Two qubits with antisymmetric exchange, and one mode with rotating-wave coupling

With Pauli matrices X, Y, Z and an untruncated oscillator a, in units of a's quantum,
H = 0.5(Z₁ + Z₂) + 0.5(X₁Z₂ − Z₁X₂) + a†a + [(0.4(X₁ − X₂) − 0.4i(Y₁ − Y₂))a† + h.c.].
Bound the ground energy E from below, by sums of squares and by constraints on the ground state's moments.

Bounds are rounded outwards (lower ones down, upper ones up). Gaps and percentages come from the printed numbers, unless stated otherwise.

H is real. A Ritz state with up to 4 quanta gives E ≤ −1.69573235, which is S ≈ 0.282 below the uncoupled level at −1.414. Dropping the square A†A with A = 0.4(X₁ − X₂) − 0.4i(Y₁ − Y₂) + a leaves −0.64 + 0.18(Z₁ + Z₂) + 0.32(X₁X₂ + Y₁Y₂) + 0.5(X₁Z₂ − Z₁X₂), so E ≥ −2.0430, a gap of 1.2 S.

Any other squares A†A may be dropped too, if what remains acts on the qubits alone. Letting A combine a, a† and qubit operators of the same symmetry gives −1.7437, closing 86% of that gap. Further terms in A, the best pair first, with the runners-up in brackets:
Z₁Z₂a and Z₁Z₂a†: −1.6969, 99.7% closed (in their place, the pair with Z₁a would reach about −1.6972 and that with Z₂a −1.6972).

Pruned and rounded, such a certificate is H = R + Σ Qᵢⱼvᵢ†vⱼ, with Q positive semidefinite and given by its lower triangle:
v = (X₁, iY₁, X₂, iY₂, X₁X₂, iY₁Z₂, Z₁Z₂, a, a†),
Q = [0.167; −0.157, 0.166; −0.161, 0.148, 0.163; 0.098, −0.144, −0.075, 0.246; −0.008, 0.023, 0.002, −0.06, 0.019; −0.05, 0.017, 0.063, 0.086, −0.032, 0.089; −0.03, 0.083, 0.006, −0.219, 0.061, −0.116, 0.225; 0.384, −0.382, −0.37, 0.286, −0.036, −0.082, −0.131, 0.914; 0.016, 0.018, −0.03, −0.114, 0.036, −0.082, 0.131, 0, 0.086].
Expanding reproduces H's terms with oscillators, here up to adjoints:
X₁a: 0.384 + 0.016 = 0.4
iY₁a: 0.382 + 0.018 = 0.4
X₂a: −0.37 − 0.03 = −0.4
iY₂a: −0.286 − 0.114 = −0.4
a†a: 0.914 + 0.086 = 1
X₁X₂a: −0.036 + 0.036 = 0
iY₁Z₂a: 0.082 − 0.082 = 0
Z₁Z₂a: −0.131 + 0.131 = 0
What remains is R = −1.161 + 0.228X₁ + 0.186Z₁ + 0.016X₂ + 0.316Z₂ + 0.322X₁X₂ + 0.214X₁Z₂ + 0.284Y₁Y₂ − 0.016Z₁X₂ − 0.1Z₁Z₂, whose lowest eigenvalue gives E ≥ −1.766. This short version closes 80% of the first gap.

Allowing every A that is linear in the oscillator is the same as minimizing ⟨H⟩ over moments of degree 2 with all ⟨A†A⟩ ≥ 0, and gives −1.695747. An eigenstate also has ⟨[H, O]⟩ = 0, which that optimum violates. Of the most violated cases, these four gain most, with shares from unrounded bounds:
[H, Y₁Y₂a] = −0.4i(Y₁ − Y₂) − 0.4i(Y₁Z₂ − Z₁Y₂) − i(X₁Y₂a + Y₁X₂a) − Y₁Y₂a − 0.8i(Y₁Z₂a² + Y₁Z₂a†a − Z₁Y₂a² − Z₁Y₂a†a) has the mean 0.0014. Imposed alone, it closes 4.8% of what is left.
[H, Z₁X₂a] = 0.4Z₁ + 0.4(X₁X₂ + Z₁Z₂) − 0.4iY₁X₂ − Z₁X₂a + iZ₁Y₂a − 0.8(X₁X₂a² − X₁X₂a†a + Z₁Z₂a² − Z₁Z₂a†a) − 0.8i(Y₁X₂a² + Y₁X₂a†a) has the mean −0.0015. Imposed alone, it closes 4.8% of what is left.
[H, X₁Z₂a] = −0.4Z₂ − 0.4(X₁X₂ + Z₁Z₂) + 0.4iX₁Y₂ − X₁Z₂a + iY₁Z₂a + 0.8(X₁X₂a² − X₁X₂a†a + Z₁Z₂a² − Z₁Z₂a†a) + 0.8i(X₁Y₂a² + X₁Y₂a†a) has the mean 0.0015. Imposed alone, it closes 4.8% of what is left.
[H, X₂a] = 0.4 + 0.4Z₂ − 0.4X₁X₂ + 0.4iY₁X₂ − X₂a + iY₂a + iX₁Y₂a − 0.8(Z₂a² − Z₂a†a) has the mean 0.0013. Imposed alone, it closes 4.2% of what is left.
A ground state has ⟨O†[H, O]⟩ ≥ 0 as well, since O cannot lower its energy. One case limits the fourth moment:
O = a²: ⟨0.8(X₁a†²a − X₂a†²a) − 0.8i(Y₁a†²a − Y₂a†²a) + 2a†²a²⟩ ≤ 0.

In the table O runs over the products whose commutator fits the degree, and ⟨Oᵢ†[H, Oⱼ]⟩ is a positive matrix. A row keeps the bound from a subset of its constraints if that came out higher.
constraints | moments | lower bound | gap/S | time
degree 2: squares | 51 | −1.695747 | 5.2e-5 | 20 ms
and [H, O] | 51 | −1.6957408 | 3.0e-5 | 20 ms
and O†[H, O] | 51 | −1.6957408* | 3.0e-5 | 50 ms
degree 4: squares alone | 125 | −1.695747 | 5.2e-5 | 50 ms
and O†[H, O] for O = a² | 125 | −1.69573279 | 1.6e-6 | 50 ms
and [H, O] | 125 | −1.69573258 | 8.2e-7 | 70 ms
and O†[H, O] | 125 | −1.69573241* | 2.1e-7 | 0.1 s
*Proved, but the solver was too inaccurate to tell whether these constraints give more.
Squares of degree 4 alone gain nothing, as their quartic terms cannot cancel. The solver's residuals are bounded with the ground state's ‖aᵏψ‖ ≤ 1.6ᵏ, which follows from taking those powers for O. Maximizing ⟨H⟩ under the last row's constraints gives E ≤ −1.6957323 with no trial state.

With ⟨H⟩ held below the Ritz bound, the sixth row encloses these moments of the equal mixture of ground states:
moment | first row's optimum (uncertified) | proved
⟨Z₁⟩ | −0.589 | [−0.5892, −0.5891]
⟨Z₂⟩ | −0.589 | [−0.5892, −0.5891]
⟨X₁Z₂⟩ | −0.713 | [−0.7127, −0.7126]
⟨Z₁X₂⟩ | 0.713 | [0.7126, 0.7127]
⟨X₁a⟩ | −0.249 | [−0.2493, −0.2492]
⟨iY₁a⟩ | −0.148 | [−0.1474, −0.1473]
⟨X₂a⟩ | 0.249 | [0.2492, 0.2493]
⟨iY₂a⟩ | 0.148 | [0.1473, 0.1474]
⟨a²⟩ | 0.081 | [0.0815, 0.0816]